Free energy of the spin-½ XY antiferromagnet in a field on the kagome lattice at T = 3

The infinite kagome lattice has sites A, B and C in each cell (x,y). The bonds are A–B, A–B(−1,0), A–C, A–C(0,−1), B–C, B–C(1,−1) and their translates, where a bare letter means cell 0. Each site has Pauli matrices X, Y, Z, and H is the sum of XᵢXⱼ + YᵢYⱼ over bonds and −2 Zᵢ over sites. Bound f = −T ln tr e^(−H/T) per site.

Bounds are rounded outwards (lower ones down, upper ones up). Gaps and their scale Δ come from the printed numbers, and Δ is rounded up.

Cover the lattice with copies of a tile of N sites. The product of their Gibbs states gives Nf ≤ −T ln tr e^(−H_tile/T) + ⟨cut bonds⟩ (Gibbs–Bogoliubov). For a lower bound, put bonds related by H's symmetries in one class, and divide each coupling in the tile by the share of its class that the tiles keep. H is then the mean of that tiling's symmetric images, and as f is concave in H, Nf is at least the scaled tile's free energy.

The tile 1 = A, 2 = B, 3 = C has these levels, with Sᶻ = ΣZᵢ/2.
Sᶻ = ±1/2: on ↑↑↓, ↑↓↑, ↓↑↑, [0, 2, 2; 2, 0, 2; 2, 2, 0] gives −2 (×2), 4
Sᶻ = ±3/2: 0
These are without the field, which adds −4 Sᶻ.
The trace is e^(2) + 2e^(4/3) + 2 + e^(−2/3) + 2e^(−2) ≈ 17.76, and the cut bonds average zero, so f ≤ −2.8769. Scaling 1–2, 1–3, 2–3 by 2 makes the trace 3e^(2) + 2e^(2/3) + 2e^(−2) + e^(−10/3) ≈ 26.369, so f ≥ −3.2722.

These are the bounds from the most compact tiles found, with times that leave out that search.
N | bonds kept | f ≥ | f ≤ | time
3 | 3 of 6 | −3.2722 | −2.8769 | 0.01 s
6 | 7 of 12 | −3.2512 | −2.9137 | 0.02 s
9 | 12 of 18 | −3.1755 | −2.9359 | 0.06 s
12 | 18 of 24 | −3.1384 | −2.9655 | 2 s

Now order the sites by y, then x, then letter. Give each a shield, a few earlier sites, and let h be its bonds to earlier sites plus its field. By strong subadditivity, f is at least the mean over sites of ⟨h⟩ − T[S(site and shield) − S(shield)]. Each term alone is at least −T ln λmax(R), where R is e^(−h/T) traced over the site.
A has the earlier neighbours B(−1,0), C(0,−1), and R has eigenvalues 2.461, 2.867, 3.083, 3.488. Its shield then grows by C(1,−1), C(−1,0), C(2,−1).
B has the earlier neighbours A, C(1,−1), and R has eigenvalues 2.461, 2.867, 3.083, 3.488. Its shield then grows by C(2,−1), C(−1,0), C(3,−1).
C has the earlier neighbours B, A, and R has eigenvalues 2.461, 2.867, 3.083, 3.488. Its shield then grows by C(−1,0), C(2,−1), C(−2,0).
So −ln(3.488 × 3.488 × 3.488) gives f ≥ −3.75. The Markov entropy decomposition instead minimizes that mean over density matrices that agree wherever their images under H's symmetries overlap, with shields grown to k sites. Its gap to the best tiling's f ≤ −2.9655 is given relative to Δ = 0.987, the most that the best lower bound lets f lie below −T ln 2.
k | unknown averages | f ≥ | gap/Δ | time
2 | 10 | −3.0899 | 13% | 0.2 s
3 | 58 | −3.0676 | 10% | 0.2 s
4 | 289 | −3.0664 | 10% | 1 s
5 | 1265 | −3.0663 | 10% | 9 s

These are some uncertified averages in the density matrices that attain those bounds, with a dash where none of them holds the sites.
average | k = 2 | k = 3 | k = 5
⟨XX⟩ on A, B | −0.174 | −0.167 | −0.167
⟨Z⟩ on A | 0.461 | 0.466 | 0.467
⟨XX⟩ on A, C(1,−1) | 0.430 | 0.040 | 0.031
⟨XX⟩ on B(−1,0), C(1,−1) | – | −0.024 | −0.005
⟨XX⟩ on C(0,−1), C(1,−1) | – | −0.012 | −0.013
⟨XX⟩ on A, C(2,−1) | – | 0.098 | 0.002

For comparison, the high-temperature series −T ln 2 − 4T⁻¹ + (4/3)T⁻² + (35/3)T⁻³ is no bound. It is set beside the bounds on f here.
T | k = 3 ≥ | tiles ≤ | series
12 | −8.637 | −8.597 | −8.635
6 | −4.752 | −4.683 | −4.735
3 | −3.068 | −2.965 | −2.833
3/2 | −2.428 | −2.313 | 0.343
3/4 | −2.190 | −2.095 | 24.171